Ground-state bootstrap of a soft mode with three components

On the whole of ℝ³, with ħ = 1, H = ½(p_x² + p_y² + p_z²) + V and
  V = −(x² + y² + z²) + 0.5(x² + y² + z²)² − 0.5(x²y² + x²z² + y²z²) + 0.25xy + xyz.
Bound the ground energy E₀ on both sides.

Bounds, including derived ones, are rounded outwards (lower ones down, upper ones up). Widths and growth factors come from the printed numbers.

Expanded, V = 0.5x⁴ + 0.5x²y² + 0.5x²z² + 0.5y⁴ + 0.5y²z² + 0.5z⁴ + xyz − x² + 0.25xy − y² − z². The ground state is invariant under (x, y) → (−x, −y) and (x, y) → (y, x). The partial derivatives of V are
  V_x = 2x³ + xy² + xz² + yz − 2x + 0.25y
  V_y = x²y + 2y³ + yz² + xz + 0.25x − 2y
  V_z = x²z + y²z + 2z³ + xy − 2z
Stationarity, ⟨[H, O]⟩ = 0, gives
  O = xp_x: ⟨p_x²⟩ = 2⟨x⁴⟩ + ⟨x²y²⟩ + ⟨x²z²⟩ + ⟨xyz⟩ − 2⟨x²⟩ + 0.25⟨xy⟩
  O = zp_z: ⟨p_z²⟩ = ⟨x²z²⟩ + ⟨y²z²⟩ + 2⟨z⁴⟩ + ⟨xyz⟩ − 2⟨z²⟩
  O = p_z: ⟨x²z⟩ + ⟨y²z⟩ + 2⟨z³⟩ + ⟨xy⟩ − 2⟨z⟩ = 0
So E₀ = ⟨ε⟩, with ε = 1.5x⁴ + 1.5x²y² + 1.5x²z² + 1.5y⁴ + 1.5y²z² + 1.5z⁴ + 2.5xyz − 2x² + 0.5xy − 2y² − 2z².

Every state has ⟨O†O⟩ ≥ 0, and the ground state also has ⟨O†[H, O]⟩ ≥ 0, as O cannot lower its energy. For O = ∂_x + W, with a polynomial W, these are ⟨P⟩ ≥ 0 and ⟨N⟩ ≥ 0, where
  P = xV_x + W² − W_x, N = ½V_xx − 2WV_x + 0.5|∇W|², and likewise in the other variables.

From below:
  O = ∂_x + 0.8x + 0.1y + 0.1xz + 0.4yz: P₁ = 2x⁴ + x²y² + 1.01x²z² + 0.08xyz² + 0.16y²z² + 0.16x²z + 1.66xyz + 0.08y²z − 1.36x² + 0.41xy + 0.01y² − 0.1z − 0.8
  O = ∂_y + 0.1x + 0.8y + 0.4xz + 0.1yz: P₂ = x²y² + 0.16x²z² + 0.08xyz² + 2y⁴ + 1.01y²z² + 0.08x²z + 1.66xyz + 0.16y²z + 0.01x² + 0.41xy − 1.36y² − 0.1z − 0.8
  O = ∂_z + 0.1 + 0.8z − 0.1x² + 0.4xy − 0.1y² + 0.1z²: P₃ = 0.01x⁴ − 0.08x³y + 0.18x²y² + 0.98x²z² − 0.08xy³ + 0.08xyz² + 0.01y⁴ + 0.98y²z² + 2.01z⁴ − 0.16x²z + 1.64xyz − 0.16y²z + 0.16z³ − 0.02x² + 0.08xy − 0.02y² − 1.34z² − 0.04z − 0.79
  ε − 0.5P₁ − 0.5P₂ − 0.5P₃ = 0.495x⁴ + 0.04x³y + 0.41x²y² + 0.425x²z² + 0.04xy³ − 0.12xyz² + 0.495y⁴ + 0.425y²z² + 0.495z⁴ − 0.04x²z + 0.02xyz − 0.04y²z − 0.08z³ − 1.315x² + 0.05xy − 1.315y² − 1.33z² + 0.12z + 1.195
This equals −0.3 + vᵀGv, where the positive pivots of G's Gaussian elimination show that it is a sum of squares:
  v = (z², y², xy, x², z, 1), G = [0.495, 0.2125, −0.06, 0.2125, −0.04, −0.67; 0.2125, 0.495, 0.02, 0.19, −0.02, −0.6575; −0.06, 0.02, 0.03, 0.02, 0.01, 0.025; 0.2125, 0.19, 0.02, 0.495, −0.02, −0.6575; −0.04, −0.02, 0.01, −0.02, 0.01, 0.06; −0.67, −0.6575, 0.025, −0.6575, 0.06, 1.495], pivots ≈ 0.50, 0.40, 0.018, 0.31, 0.0045, 0.033
Hence E₀ ≥ −0.3.

From above:
  O = ∂_x + 2x + 0.1y: N₄ = −8x⁴ − 0.4x³y − 4x²y² − 4x²z² − 0.2xy³ − 0.2xyz² − 4xyz − 0.2y²z + 11x² − 0.6xy + 0.45y² + 0.5z² + 1.005
  O = ∂_y + 0.1x + 2y: N₅ = −0.2x³y − 4x²y² − 0.4xy³ − 0.2xyz² − 8y⁴ − 4y²z² − 0.2x²z − 4xyz + 0.45x² − 0.6xy + 11y² + 0.5z² + 1.005
  O = ∂_z + 2.1z: N₆ = −4.2x²z² − 4.2y²z² − 8.4z⁴ − 4.2xyz + 0.5x² + 0.5y² + 11.4z² + 1.205
  −ε − 0.21N₄ − 0.21N₅ − 0.19N₆ − 0.03V_z = 0.18x⁴ + 0.126x³y + 0.18x²y² + 0.138x²z² + 0.126xy³ + 0.084xyz² + 0.18y⁴ + 0.138y²z² + 0.096z⁴ + 0.012x²z − 0.022xyz + 0.012y²z − 0.06z³ − 0.4995x² − 0.278xy − 0.4995y² − 0.376z² + 0.06z − 0.65105
This equals −1.25 + vᵀGv:
  v = (z², y², xy, x², z, 1), G = [0.096, 0.069, 0.042, 0.069, −0.03, −0.204; 0.069, 0.18, 0.063, 0.0672, 0.006, −0.24975; 0.042, 0.063, 0.0456, 0.063, −0.011, −0.139; 0.069, 0.0672, 0.063, 0.18, 0.006, −0.24975; −0.03, 0.006, −0.011, 0.006, 0.032, 0.03; −0.204, −0.24975, −0.139, −0.24975, 0.03, 0.59895], pivots ≈ 0.096, 0.13, 0.019, 0.086, 0.0043, 0.020
Hence E₀ ≤ 1.25.

Give weight 1 to x, y and z and weight 2 to each momentum. Both conditions, for all O up to a total weight, and stationarity, for products of two such O, form a semidefinite program in the moments. Its least and greatest ⟨H⟩ bound E₀, and its duals are checked exactly. The width between the bounds is relative to the zero-point energy, E₀ − min V ≈ 1.98.

constraints | free moments | lower | upper | width | seconds
⟨V⟩ with position moments only | 13 | −1.4046 | none | — | 0.02
weight 2, without ⟨O†[H, O]⟩ ≥ 0 | 12 | −0.25 | none | — | 0.02
weight 2 (13 operators) | 17 | −0.25 | 1.20 | 0.73 | 0.04
weight 3 (32 operators) | 45 | 0.543 | 0.85 | 0.16 | 0.1
weight 4 (71 operators) | 85 | 0.57141 | 0.590 | 0.0094 | 0.9
weight 5 (140 operators) | 165 | 0.5719208 | 0.57205 | 6.5×10⁻⁵ | 9

Trial states give E₀ ≤ 0.615 (Hartree product) and E₀ ≤ 0.5719240 (24 oscillator states a variable). The bootstrap's upper bound passes the first at weight 4.

With constraints left out at weight 4, each bound's distance from the opposite end of the best interval, [0.5719208, 0.5719240], grows by the factor in brackets:

restriction | lower | upper
momenta appear in no product | 0.530 (×82) | 1.15 (×32)
no product of two momenta | 0.5689 (×5.9) | 0.601 (×1.6)
no O above weight 2 mixes three variables | 0.57128 (×1.3) | 0.612 (×2.2)
⟨O†[H, O]⟩ ≥ 0 only to weight 3, stationarity kept | 0.543 (×56) | 0.85 (×15)
no O of weight 4 acts on z | 0.5620 (×19) | 0.73 (×8.7)

The same constraints bound other means. The further columns are uncertified.

mean of | certified at weight 4 | a loose optimum at weight 2, without ⟨O†[H, O]⟩ ≥ 0 | Hartree product state
z | [0.024, 0.045] | 0.041 | 0 within 10⁻⁴
x² | [0.474, 0.487] | 0.7429 | 0.46
z² | [0.469, 0.482] | 0.72 | 0.46
xy | [−0.061, −0.043] | −0.12 | 0 within 10⁻⁴
y²z² | [0.211, 0.222] | 0.53 | 0.21
x⁴ | [0.577, 0.594] | 0.5539 | 0.54
p_x² | [0.580, 0.594] | 0.42 | 0.58

The loose optimum has ⟨x⁴⟩/⟨x²⟩² = 1.00, while the true ratio is in [2.43, 2.65]. O = x − y + 0.16xz − 0.16yz − 0.08x³ + 0.05x²y − 0.05xy² − 0.04xz² + 0.08y³ + 0.04yz² has zero mean, ⟨O[H, O]⟩ ≤ 0.761 and ⟨O²⟩ ≥ 0.8189, so E₁ − E₀ ≤ 0.930 (diagonalization gives 0.887). The variance of x is at least 0.474, so the dipole sum rule makes its polarizability at least 4 × 0.474² ≥ 0.898.